Casimir bounds for Cr₇Mn as a ring of 8

Sites 1…7 are Cr³⁺ (s = 3/2); site 8 is Mn²⁺ (s = 5/2). H = Σ J Sᵢ·Sⱼ over 8 bonds (model values, cm⁻¹):
J = 12 on 1–2, 2–3, 3–4, 4–5, 5–6, 6–7
J = 10 on 1–8, 7–8
Bound E₀, the lowest of its 98,304 energies, by splitting H into solvable pieces.

Bounds, including those in the coupled state's steps, are rounded outwards (lower ones down, upper ones up). Gaps, the slack and its shares come from the printed numbers.

If H is a sum of pieces, E₀ is at least the sum of their lowest eigenvalues. S(A) sums the spins on the sites A, so S(A)² = Σ s(s+1) + 2Σ Sᵢ·Sⱼ. Two such spins of sizes a and b, coupled to c (written a ⊗ b → c), have S(A)·S(B) = [c(c+1) − a(a+1) − b(b+1)]/2. Images are under (1 7)(2 6)(3 5).

Minimizing each bond, E₀ ≥ −6×12×(3/2)×(3/2 + 1) − 2×10×(3/2)×(5/2 + 1) = −375. That would need S₁·S(2,8) = −3.75 − 5.25 = −9, below its minimum −7.5.

A star is a site with some of its neighbours. A linear program shares the couplings among stars:
  10 S₁·S(2,8) ≥ −10×(3/2)×(4 + 1) = −75; likewise S₇·S(6,8)
  2 S₂·S(1,3) ≥ −2×(3/2)×(3 + 1) = −12; likewise S₆·S(5,7)
  10 S₃·S(2,4) ≥ −10×(3/2)×(3 + 1) = −60; likewise S₅·S(4,6)
  2 S₄·S(3,5) ≥ −2×(3/2)×(3 + 1) = −12
Pairs in several pieces get their full J: 10 + 2 = 12 on 1–2, 2–3, 3–4 (and pairs equivalent by symmetry). So E₀ ≥ −2×75 − 2×12 − 2×60 − 12 = −306.

Any state's mean energy bounds E₀ from above. A collinear state with 2, 4, 6, 8 down satisfies every bond and gives −2×37.5 − 6×27 = −237. In a coupled state Sᵢ acts as gᵢS(A) (projection theorem), with g = 1 at first. Joining A to B adds the energy K times the product S(A)·S(B), where K = Σ J gᵢgⱼ over the bonds between them:
  Align S(3,5) to 3: g = 1/2.
  Align S(6,8) to 4: g = 3/8 for s = 3/2 and 5/8 for s = 5/2.
  S(6,8) with S₇, 4 ⊗ 3/2 → 5/2: product (8.75 − 20 − 3.75)/2 = −7.5, K = 12×(3/8) + 10×(5/8) = 10.75, energy −80.625; g scales by (20 − 7.5)/8.75 = 10/7 and −3/7.
  S₂ with S(6,7,8), 3/2 ⊗ 5/2 → 4: product (20 − 3.75 − 8.75)/2 = 3.75, K = 0, energy 0; g scales by (3.75 + 3.75)/20 = 3/8 and 5/8.
  S₁ with S(2,6,7,8), 3/2 ⊗ 4 → 5/2: product (8.75 − 3.75 − 20)/2 = −7.5, K = 12×(3/8) + 10×(125/224) = 1129/112, energy < −75.602; g scales by (3.75 − 7.5)/8.75 = −3/7 and 10/7.
  S(1,2,6,7,8) with S₄, 5/2 ⊗ 3/2 → 4: product (20 − 8.75 − 3.75)/2 = 3.75, K = 0, energy 0; g scales by (8.75 + 3.75)/20 = 5/8 and 3/8.
  S(1,2,4,6,7,8) with S(3,5), 4 ⊗ 3 → 1: product (2 − 20 − 12)/2 = −15, K = 12×(75/224)×(1/2) + 2×12×(3/8)×(1/2) + 12×(1875/6272)×(1/2) > 8.30261, energy < −124.539.
So E₀ ≤ −80.625 − 75.602 − 124.539 < −280.76, with S = 1.

method | certified E₀ | relative gap to −293.76
8 bonds | ≥ −375.00 | 28%
+ 8 stars | ≥ −306.00 | 4.2%
+ mixtures of S(A)², S(B)², S(A)·S(B) (0.3 s) | ≥ −306.00 | 4.2%
SDP, ⟨O†O⟩ ≥ 0 for O linear in the spins (16 moments, <0.1 s) | ≥ −384.57 | 31%
SDP, O quadratic (230 moments, 0.3 s) | ≥ −295.34 | 0.54%
collinear | ≤ −237.00 | 19%
coupled | ≤ −280.76 | 4.4%
matrix-product state (44 multiplets kept, S = 1, 2 s) | ≤ −293.76 | 0

Uncertified ⟨Sᵢ·Sⱼ⟩, averaged over images, in the matrix-product state (coupled state in brackets): −2.71 (−2.81) on 1–2, −4.57 (−4.44) on 1–8, −2.88 (−2.38) on 2–3, −2.84 (−2.81) on 3–4. The last split's slack, −293.76 + 306 = 12.24, divides among its pieces by how far their means in that state (from unrounded correlations) exceed their minima:
piece | mean | minimum | share with images
10 S₃·S(2,4) | −57.21 | −60 | 46%
10 S₁·S(2,8) | −72.8 | −75 | 36%
2 S₂·S(1,3) | −11.18 | −12 | 13%
2 S₄·S(3,5) | −11.35 | −12 | 5%